A biaxial molecular magnet of spin 33/2 in a field along its medium axis: bounds from sums of squares

A giant spin has the anisotropy D S_z² + E′(S_x² − S_y²), with D = 1 and E′ = 0.3, so that y is its easy axis and z its hard one. The Zeeman field is (30, 0, 0). On the 34 states of S = 33/2, with [S_x, S_y] = iS_z,
H = 0.3 S_x² − 0.3 S_y² + S_z² − 30 S_x.
Bound the lowest eigenvalue E.

Bounds are rounded outwards (lower ones down, upper ones up). Gaps and percentages come from the printed numbers, unless stated otherwise.

A coherent state along the unit vector n has ⟨S_x²⟩ = 264 n_x² + 8.25, so ⟨H⟩ = 79.2 n_x² − 79.2 n_y² + 264 n_z² − 495 n_x + 8.25. At n = (1, 0, 0), E ≤ −407.55. At the unrounded minimum the curvatures of ⟨H⟩/S are 10.80 and 52.40, so harmonic fluctuations would lower its −407.550 by (√52.40 − √10.80)²/4, to −411.455 (uncertified). With m the projection on the unrounded best n, the states m = 31/2 and 29/2 lie 31.6 and 63.1 above m = 33/2, and |⟨33/2|H|29/2⟩| ≈ 14.9. Mixing m ≥ 29/2 gives E ≤ −410.906, m ≥ 25/2 gives E ≤ −411.405, m ≥ 17/2 gives E ≤ −411.478 and m ≥ 1/2 gives E ≤ −411.479.

Berezin–Lieb. H is an integral over coherent-state projectors, which resolve the identity, of a function found by S_x → 17.5 n_x and S_x² → 17.5·18 n_x² − 8.75. So E is at least that function's minimum on the sphere. The function is 94.5 n_x² − 94.5 n_y² + 315 n_z² − 525 n_x − 8.75. Adding 166.95 (n² − 1) and completing squares, E ≥ −8.75 − 166.95 − 262.5²/261.45 ≥ −439.26.

Real squares. Adding 0.58 times the Casimir S_x² + S_y² + S_z² = 288.75 gives H + 167.475 = 0.88 S_x² + 0.28 S_y² + 1.58 S_z² − 30 S_x. Completing each square, E ≥ −167.475 − 15²/0.88 ≥ −423.16. Equality would need the sharp values S_x ≈ 17.0, S_y = 0 and S_z = 0, against ΔS_y ΔS_z ≥ |⟨S_x⟩|/2 ≈ 8.5.

Complex squares are positive too, and bring in the commutators:
A = 0.898 S_x − 14.655, A†A = 0.806404 S_x² − 26.32038 S_x + 214.769025,
B = 1.598 S_z − 0.69 iS_y, B†B = 0.4761 S_y² + 2.553604 S_z² − 1.10262 S_x.
With 0.598 times the Casimir,
H + 172.6725 = 0.898 S_x² + 0.298 S_y² + 1.598 S_z² − 30 S_x = A†A/0.898 + B†B/1.598 + r S_y² − 14.655²/0.898,
where r = 0.298 − 0.69²/1.598 ≈ 6.5×10⁻⁵ > 0. So E ≥ −172.6725 − 14.655²/0.898 ≥ −411.84.

Diagonalization gives E ≤ −411.47911, which is about 3.93 below the best coherent state's −407.550. Gaps are shares of that 3.93. The ground state's unrounded moments give ⟨A†A/0.898⟩ ≈ 0.31, ⟨B†B/1.598⟩ ≈ 0.045 and ⟨r S_y²⟩ ≈ 0.0011. The harmonic estimate is too high by 0.61%. The best sums of squares of polynomials of degree d in the spin give these bounds, beside the (uncertified) moments of their dual solutions. Each row has its own certificate, which isn't printed, so d = 1 can beat the rounded squares above.
d | operators | E ≥ | gap | ⟨S_x²⟩ | ⟨S_y²⟩ | ⟨S_z²⟩ | ⟨S_x⟩ | time
1 | 4 | −411.83500 | 9.1% | 266.33 | 18.90 | 3.52 | 16.32 | 30 ms
2 | 9 | −411.47913 | 0.00051% | 267.51 | 17.40 | 3.84 | 16.35 | 70 ms
exact | – | −411.47912 | – | 267.51 | 17.40 | 3.84 | 16.35 | –

For other spins, with the linear terms multiplied by S/16.5, the energy, that scale and each method's gap are below. The row S = 33/2 uses the figures above, and the others unrounded ones.
S | E ≤ | scale | Berezin–Lieb | real squares | d = 1 | d = 2
4 | −23.69 | 0.806 | 858% | 351% | 38% | ≤0.01%
8 | −96.15 | 1.79 | 759% | 316% | 19% | ≤0.01%
33/2 | −411.47 | 3.93 | 707% | 297% | 9.1% | 0.00051%
33 | −1649.85 | 8.10 | 682% | 288% | 4.6% | ≤0.01%
66 | −6606.57 | 16.5 | 669% | 283% | 2.3% | ≤0.01%